Ising chain, with J₁, J₂, J₃, K, L and h

An infinite chain has spins σ = ±1. The energy is the sum over i of w = J₁σᵢ₋₁σᵢ + J₂σᵢ₋₂σᵢ + J₃σᵢ₋₃σᵢ + Kσᵢ₋₃σᵢ₋₁σᵢ + Lσᵢ₋₄σᵢ₋₂σᵢ − hσᵢ. Bound the least energy per site, E₀, over all sequences, for (J₁, J₂, J₃, K, L, h) = (−6, 5, 2, −4, 2, 2), (5, 5, 5, −4, −6, 4) and (4, 3, 8, −3, 7, 2).

A sequence is a walk v → v′ on 16 states, the last four symbols, and w(x) is the cost of appending x. For any function u, u(v′) − u(v) telescopes, so E₀ ≥ min [w + u(v′) − u(v)] over all steps. Any cycle's mean cost is an upper bound, and the best u reaches the minimum mean cycle.

For (−6, 5, 2, −4, 2, 2), no step is cheaper than appending − to +++−, so E₀ ≥ −6 − 5 − 2 − 4 − 2 + 2 = −17.

v | w(+) | w(−)
++++ | −3 | 3
+++− | 17 | −17
++−+ | −17 | 17
++−− | 3 | −3
+−++ | 1 | −1
+−+− | 5 | −5
+−−+ | −13 | 13
+−−− | −9 | 9
−+++ | −7 | 7
−++− | 13 | −13
−+−+ | −13 | 13
−+−− | 7 | −7
−−++ | −3 | 3
−−+− | 1 | −1
−−−+ | −9 | 9
−−−− | −5 | 5

Write the state as abde. A linear program finds the best polynomial u of each degree.
Karp's algorithm finds the cycle (++++−−−), which gives E₀ ≤ −45/7. Gaps are relative to the full range of the energy per site, from the minimum to the maximum mean cycle, 108/7.
Degree 1, 4 coefficients: u = −2a − 5b − 2d gives E₀ ≥ −13, a gap of 43%.
Degree 2, 10 coefficients: u = 2e + 2ab + ae + 4bd + 6de − a − d − 2ad − 4be gives E₀ ≥ −7, a gap of 3.7%.
Degree 3, 14 coefficients: u = (6e + 14ab + 20bd + 37de + 8ade − 14a − 6d − 6ad − 18be)/7 gives E₀ ≥ −45/7. Then no excess Δ = w + u(v′) − u(v) + 45/7 is negative:

v | u | Δ(+) | Δ(−)
++++ | 41/7 | 24/7 | 0
+++− | −25/7 | 124/7 | 0
++−+ | −65/7 | 0 | 100/7
++−− | 7 | 0 | 0
+−++ | 9/7 | 80/7 | 32/7
+−+− | −129/7 | 148/7 | 160/7
+−−+ | −17/7 | 32/7 | 108/7
+−−− | 25/7 | 0 | 136/7
−+++ | 37/7 | 0 | 32/7
−++− | 3/7 | 68/7 | 0
−+−+ | −61/7 | 24/7 | 68/7
−+−− | 3 | 8 | 0
−−++ | 61/7 | 0 | 8/7
−−+− | −45/7 | 36/7 | 104/7
−−−+ | 43/7 | 0 | 20/7
−−−− | 53/7 | 0 | 80/7

Δ vanishes along +−−− → −−−+ → −−++ → −+++ → ++++ → +++− → ++−− → +−−−, which repeats (++++−−−), so E₀ = (3J₁ − J₂ − 5J₃ + K − 3L − h)/7 = −45/7. No other cycle ties. A cheapest fault, …(++++−−−) ++−−− (++++−−−)…, pays 8/7 on −−++ → −++−. Now vary L alone. As E₀ is concave, certificates at the crossings and limits (not shown) prove the whole table.

a ground state | E₀ | range
(+) | L − 5 | L ≤ −6
(++−−−) | (3L − 37)/5 | −6 ≤ L ≤ 16/9
(++++−−−) | (−39 − 3L)/7 | 16/9 ≤ L ≤ 10/3
(++++−−) | (−11 − 3L)/3 | L ≥ 10/3

For (5, 5, 5, −4, −6, 4), no step is cheaper than appending + to −−−−, so E₀ ≥ −5 − 5 − 5 − 4 − 6 − 4 = −29.

v | w(+) | w(−)
++++ | 1 | −1
+++− | −1 | 1
++−+ | 3 | −3
++−− | 1 | −1
+−++ | −1 | 1
+−+− | −19 | 19
+−−+ | 1 | −1
+−−− | −17 | 17
−+++ | 13 | −13
−++− | 11 | −11
−+−+ | −9 | 9
−+−− | −11 | 11
−−++ | 11 | −11
−−+− | −7 | 7
−−−+ | −11 | 11
−−−− | −29 | 29

Karp's algorithm finds the cycle (++−−−), which gives E₀ ≤ −51/5. Gaps are relative to the full range, 196/5.
Degree 1, 4 coefficients: u = (10a + 8b + 8d + 13e)/2 gives E₀ ≥ −16, a gap of 15%.
Degree 2, 10 coefficients: u = (24a + 27b + 16d + 39e − 10ab + 9ad − ae − 20bd − 21de)/7 gives E₀ ≥ −81/7, a gap of 3.5%.
Degree 3, 14 coefficients: u = (4a + 15b + 6d + 13e − 4ae − 17be + 9abd + 13ade)/5 gives E₀ ≥ −51/5. Then no excess Δ = w + u(v′) − u(v) + 51/5 is negative:

v | u | Δ(+) | Δ(−)
++++ | 39/5 | 56/5 | 36/5
+++− | 29/5 | 0 | 52/5
++−+ | −17/5 | 108/5 | 0
++−− | 5 | 36/5 | 0
+−++ | 5 | 16/5 | 52/5
+−+− | −53/5 | 36/5 | 40
+−−+ | 1 | 68/5 | 16/5
+−−− | −21/5 | 0 | 76/5
−+++ | −1 | 32 | 4
−++− | 21/5 | 68/5 | 0
−+−+ | 27/5 | 4/5 | 16/5
−+−− | 1/5 | 0 | 84/5
−−++ | 17/5 | 84/5 | 0
−−+− | −5 | 68/5 | 112/5
−−−+ | 13/5 | 0 | 68/5
−−−− | −81/5 | 0 | 196/5

Δ vanishes along +−−− → −−−+ → −−++ → −++− → ++−− → +−−−, which repeats (++−−−), so E₀ = (J₁ − 3J₂ − 3J₃ + 3K + 3L + h)/5 = −51/5. No other cycle ties. A cheapest fault, …(++−−−) −++−−− (++−−−)…, pays 76/5 on +−−− → −−−−. Now vary h ≥ 0 alone.

a ground state | E₀ | range
(++−−−) | (h − 55)/5 | 0 ≤ h ≤ 35/4
(+++−+−) | (−19 − h)/3 | 35/4 ≤ h ≤ 17
(+) | 5 − h | h ≥ 17

For (4, 3, 8, −3, 7, 2), no step is cheaper than appending + to +−−−, so E₀ ≥ −4 − 3 − 8 − 3 − 7 − 2 = −27.

v | w(+) | w(−)
++++ | 17 | −17
+++− | 15 | −15
++−+ | −3 | 3
++−− | −5 | 5
+−++ | 7 | −7
+−+− | −7 | 7
+−−+ | −13 | 13
+−−− | −27 | 27
−+++ | 3 | −3
−++− | 1 | −1
−+−+ | 11 | −11
−+−− | 9 | −9
−−++ | −7 | 7
−−+− | −21 | 21
−−−+ | 1 | −1
−−−− | −13 | 13

Karp's algorithm finds the cycle (+−+−−−), which gives E₀ ≤ −31/3. Gaps are relative to the full range, 82/3.
Degree 1, 4 coefficients: u = e − 3a gives E₀ ≥ −19, a gap of 32%.
Degree 2, 10 coefficients: u = 4ad − 3a − 4b − 4d − e gives E₀ ≥ −15, a gap of 17%.
Degree 3, 14 coefficients: u = (12e − 3a − 3ab − 17ae − 18bd − 21de − 17abd)/6 gives E₀ ≥ −31/3. Then no excess Δ = w + u(v′) − u(v) + 31/3 is negative:

v | u | Δ(+) | Δ(−)
++++ | −67/6 | 82/3 | 2
+++− | −5/2 | 106/3 | 0
++−+ | 15/2 | 4/3 | 16
++−− | 13/6 | 0 | 14/3
+−++ | 3/2 | 18 | 4/3
+−+− | 61/6 | 8/3 | 0
+−−+ | −19/6 | 2 | 76/3
+−−− | −17/2 | 0 | 112/3
−+++ | 13/6 | 0 | 8/3
−++− | −1/2 | 58/3 | 12
−+−+ | 19/2 | 40/3 | 0
−+−− | −43/6 | 70/3 | 0
−−++ | 3/2 | 4 | 46/3
−−+− | −7/6 | 0 | 76/3
−−−+ | 49/6 | 14/3 | 0
−−−− | −17/2 | 14 | 70/3

Δ vanishes along +−−− → −−−+ → −−+− → −+−+ → +−+− → −+−− → +−−−, which repeats (+−+−−−), so E₀ = (J₂ + K + h − J₁ − J₃ − 3L)/3 = −31/3. No other cycle ties. A cheapest fault, …(+−+−−−) +−+−+−−− (+−+−−−)…, pays 8/3 on +−+− → −+−+. Now vary h ≥ 0 alone.

a ground state | E₀ | range
(+−+−−−) | (h − 33)/3 | 0 ≤ h ≤ 4
(++++−−) | (−25 − h)/3 | 4 ≤ h ≤ 79/2
(++++−) | (11 − 3h)/5 | 79/2 ≤ h ≤ 42
(+) | 19 − h | h ≥ 42